Lowest level of an undecomino with repulsive and attractive walls

· · A · ·
B C D E ·
F G H I J
· K · · ·

In the union of these 11 unit squares, a particle has the energy ∫|∇ψ|² + ∮αψ², so that ∂ψ/∂n + αψ = 0 on the boundary. Here α = −2 along the left of K; and α = 0.5 on every other wall. Bound the lowest eigenvalue λ, in the continuum, and decide its sign. Also bound s = ∫ψ² over the wall with α = −2, for the normalized ground state.

Bounds are rounded outwards (lower ones down, upper ones up). Gaps and the bounds on s come from the printed numbers.

A constant ψ gives λ ≤ (0.5×17 − 2×1)/11 = 13/22. Along a straight run of squares, the energy per unit probability is at least the lowest level of an interval with the same length and end coefficients.

direction | runs | length | α at the ends | level ≥
along x | A | 1 | 0.5, 0.5 | 0.921
along x | BCDE | 4 | 0.5, 0.5 | 0.185
along x | FGHIJ | 5 | 0.5, 0.5 | 0.138
along x | K | 1 | −2, 0.5 | −4.168
along y | ADH, CGK | 3 | 0.5, 0.5 | 0.264
along y | BF, EI | 2 | 0.5, 0.5 | 0.426
along y | J | 1 | 0.5, 0.5 | 0.921

No square's two runs are cheaper than K's, so slicing gives λ ≥ −3.904.

From above, try a piecewise bilinear ψ with these corner values:

 ·  ·  0  0  ·  ·
 1  1  1  0  0  ·
 2  2  2  1  0  0
 1  7  4  1  0  0
 · 20  3  ·  ·  ·

Summed over A to K, ∫|∇ψ|² = (4 + 6 + 6 + 12 + 4 + 114 + 96 + 34 + 6 + 0 + 1012)/6 = 647/3 and ∫ψ² = (4 + 84 + 84 + 42 + 4 + 372 + 552 + 160 + 12 + 0 + 3058)/36 = 1093/9. The integral of ψ² is 589/3 where α = −2 and 202 where α = 0.5. So λ ≤ −684/1093 ≤ −0.6258.

Hersch's method gives each shared edge its own number p, and adds p∫ψ² over that edge to the energy on one side and −p∫ψ² on the other, which changes nothing in total. Each square then separates into intervals with these Robin coefficients at their ends (α at walls), and λ is at least the lowest square's level. The table gives each interval's two coefficients and its ground state, with rounded constants and coordinates measured within the square, and adds up the exact levels, each rounded down.

square | x ends: ground state | y ends: ground state | level ≥
A | (0.5, 0.5): cos(0.960x − 0.48) | (−1.7, 0.5): cosh(1.76(1−y) + 0.29) | 0.921 − 3.089 = −2.168
B | (0.5, 0.1): cos(0.734x − 0.60) | (−1.6, 0.5): cosh(1.66(1−y) + 0.31) | 0.538 − 2.766 = −2.228
C | (−0.1, 0.1): exp(−0.1x) | (−1.4, 0.5): cosh(1.47(1−y) + 0.35) | −0.010 − 2.174 = −2.184
D | (−0.1, 1.4): sin(0.892(1−x) + 0.57) | (−1.7, 1.7): exp(−1.7y) | 0.795 − 2.890 = −2.095
E | (−1.4, 0.5): cosh(1.47(1−x) + 0.35) | (−0.3, 0.5): sin(0.216(1−y) + 0.41) | −2.174 + 0.046 = −2.128
F | (0.5, −1.9): cosh(1.95x + 0.26) | (0.5, 1.6): cos(1.27y − 0.37) | −3.789 + 1.620 = −2.169
G | (1.9, 1.9): cos(1.69x − 0.84) | (−2.2, 1.4): cosh(2.21(1−y) + 0.75) | 2.851 − 4.893 = −2.042
H | (−1.9, 1.7): cosh(1.90(1−x) + 1.4) | (0.5, 1.7): cos(1.29y − 0.37) | −3.629 + 1.666 = −1.963
I | (−1.7, 1.7): exp(−1.7x) | (0.5, 0.3): cos(0.861y − 0.53) | −2.890 + 0.741 = −2.149
J | (−1.7, 0.5): cosh(1.76(1−x) + 0.29) | (0.5, 0.5): cos(0.960y − 0.48) | −3.089 + 0.921 = −2.168
K | (−2, 0.5): cosh(2.04(1−x) + 0.25) | (0.5, 2.2): sin(1.37(1−y) + 0.56) | −4.168 + 1.866 = −2.302

Hence λ ≥ −2.302, set by K. Subdividing tightens this. Each row below uses the optimal p on its grid for the lower bound, and Rayleigh–Ritz with piecewise biquadratic functions for the upper one. The best trial state's kinetic energy is 4.15. Graded parts grow as 1:3:5:… from both ends.

parts per side | numbers p | functions | lower | upper | gap/kinetic energy | time
1 | 13 | 63 | −2.278 | −1.900 | 9.1% | 9 ms
2 equal | 70 | 213 | −2.189 | −2.007 | 4.4% | 20 ms
4 graded | 316 | 777 | −2.096 | −2.048 | 1.2% | 50 ms
8 graded | 1336 | 2961 | −2.068 | −2.055 | 0.31% | 0.2 s
16 graded | 5488 | 11553 | −2.0599 | −2.0565 | 0.082% | 0.8 s

The attraction pulls λ below zero, which the bilinear trial state is the first to prove.

If α = −2 is changed to β, the old ground state shows that the new level is at most −2.0565 + (β + 2)s.

β | lower | upper | hence
−3 | −6.6188 | −6.6111 | s ≤ 4.57
−2.2 | −2.7944 | −2.7882 | s ≤ 3.69
−1.8 | −1.4192 | −1.4140 | s ≥ 3.18
−1 | 0.2158 | 0.2176 | s ≥ 2.27

The best biquadratic trial state has s = 3.44.